The first electron miniband of a GaAs/AlGaAs superlattice with eight layers in 34.5 nm

At zero in-plane momentum, an electron's envelope u(z) has H = −(d/dz) p (d/dz) + V, with p = (38.1/m) meV nm² for a relative mass m. These model layers repeat without end:

layer | material | d (nm) | V (meV) | m
1 | Al0.2Ga0.8As | 4 | 165 | 0.084
2 | GaAs | 7 | 0 | 0.067
3 | Al0.1Ga0.9As | 2.5 | 85 | 0.075
4 | Al0.2Ga0.8As | 3 | 165 | 0.084
5 | GaAs | 8 | 0 | 0.067
6 | Al0.1Ga0.9As | 2.5 | 85 | 0.075
7 | Al0.2Ga0.8As | 1.5 | 165 | 0.084
8 | GaAs | 6 | 0 | 0.067

Enclose miniband 1 for all Bloch vectors, in meV.

All bounds are rounded outwards (lower ones down, upper ones up). Widths, gaps and percentages come from the printed bounds.

A free (Neumann) cut lets u jump, so it can only lower the levels. A hard (Dirichlet) one forces u = 0, and can only raise them. Neither leaves any dependence on the Bloch vector. Cutting all eight interfaces leaves boxes with levels V + p(jπ/d)², from j = 0 if free and j = 1 if hard. Here p ≈ 453.6, 569, 508, 453.6, 569, 508, 453.6, 569 and pπ²/d² ≈ 280, 115, 802, 497, 87.7, 802, 1990, 156. Rounded outwards, the free levels start 0, 0 and the hard ones 88, 115.

Cutting through the middles of layers 1, 4 and 7 leaves three wells.

between layers | lowest free levels ≥ | lowest hard levels ≤
1 and 4 | 36.03 | 43.59
4 and 7 | 28.65, 104.78 | 39.49, 154.52
7 and 1 | 35.70 | 75.75

Sorted, these put miniband 1 in [28.65, 39.49] and miniband 2 above 35.70, which doesn't separate them.

Each level is certified by a count. A layer's solution with end values u and w gives ⟨H − E⟩ = a(u² + w²) − 2buw, where q = √(|E − V|/p), a = pq cot qd and b = pq/sin qd (hyperbolic if E < V). Adding these forms gives an exact Schur complement, a cyclic matrix in which neighbouring interfaces couple by −b (the last by +b if u is antiperiodic). So the levels below E number Σ ⌊qd/π⌋, over layers with E > V, plus that matrix's negative pivots (Wittrick–Williams).

By Floquet theory the bottom of miniband 1 is the first periodic level. At E = 31.81, with p and q unrounded in the later columns:

layer | E − V | q | qd | a | b
1 | −133.19 | 0.5419 | 2.168 | 252.3120 | 57.0102
2 | 31.81 | 0.2365 | 1.656 | −11.4328 | 134.9803
3 | −53.19 | 0.3236 | 0.809 | 245.7044 | 182.6201
4 | −133.19 | 0.5419 | 1.626 | 265.5882 | 100.6276
5 | 31.81 | 0.2365 | 1.892 | −44.7667 | 141.7499
6 | −53.19 | 0.3236 | 0.809 | 245.7044 | 182.6201
7 | −133.19 | 0.5419 | 0.813 | 366.2158 | 271.4826
8 | 31.81 | 0.2365 | 1.419 | 20.5626 | 136.0580

From the interface before layer 1, the diagonal is 272.8746, 240.8792, 234.2716, 511.2926, 220.8215, 200.9377, 611.9202, 386.7784 and the corner entry −136.0580. These rounded entries have pivots 273, 229, 155, 296, 187, 93.2, 254, 0.095, of the same signs as the exact ones, so the count is 0 + 0 = 0 and the bottom is above 31.81.

The top of miniband 1 is the first antiperiodic level. At E = 32.32:

layer | E − V | q | qd | a | b
1 | −132.68 | 0.5409 | 2.163 | 251.884 | 57.144
2 | 32.32 | 0.2384 | 1.669 | −13.331 | 136.223
3 | −52.68 | 0.3220 | 0.805 | 245.313 | 182.803
4 | −132.68 | 0.5409 | 1.623 | 265.208 | 100.774
5 | 32.32 | 0.2384 | 1.907 | −47.411 | 143.620
6 | −52.68 | 0.3220 | 0.805 | 245.313 | 182.803
7 | −132.68 | 0.5409 | 0.811 | 365.981 | 271.592
8 | 32.32 | 0.2384 | 1.430 | 19.157 | 136.916

From the interface before layer 1, the diagonal is 271.041, 238.553, 231.982, 510.521, 217.797, 197.902, 611.294, 385.138 and the corner entry 136.916. These rounded entries have pivots 271, 227, 150, 288, 183, 84.9, 218, −0.30, of the same signs as the exact ones, so the count is 0 + 1 = 1 and the top is below 32.32.

Bisecting on the same count gives the levels for each choice of cut:

cut at | bottom ≥ | top ≤ | excess over the last row's width | time
every interface | 0 | 88 | 1.7×10⁴% | –
every barrier | 28.65 | 39.49 | 2034% | 0.2 s
middle of layer 1 only | 31.810 | 32.329 | 2.2% | 0.1 s on average
middle of layer 2 only | 31.33 | 32.47 | 124% | –
middle of layer 3 only | 28.46 | 32.76 | 746% | –
middle of layer 4 only | 29.30 | 35.44 | 1109% | –
middle of layer 5 only | 29.09 | 38.77 | 1806% | –
middle of layer 6 only | 24.5 | 38.0 | 2557% | –
middle of layer 7 only | 31.49 | 34.66 | 524% | –
middle of layer 8 only | 31.15 | 33.09 | 282% | –
no cut | 31.810 | 32.318 | – | 0.1 s

The free cut in layer 4 loses about 2.5 at the bottom. Adding γu² just after it and subtracting γu² just before it changes nothing in the uncut crystal, but makes the bound 30.953 at γ = 82, 31.799 at γ = 160 and −83.262 at γ = 330 meV nm. These γ are chosen from the uncut crystal's edge state, as about half, once and twice its p(du/dz)/u ≈ 165 there.

With no cut, the bottom is also at most 31.811 and the top at least 32.317, so the width lies in [0.506, 0.508]. Miniband 2 starts in [38.828, 38.829], so the gap above lies in [6.510, 6.512].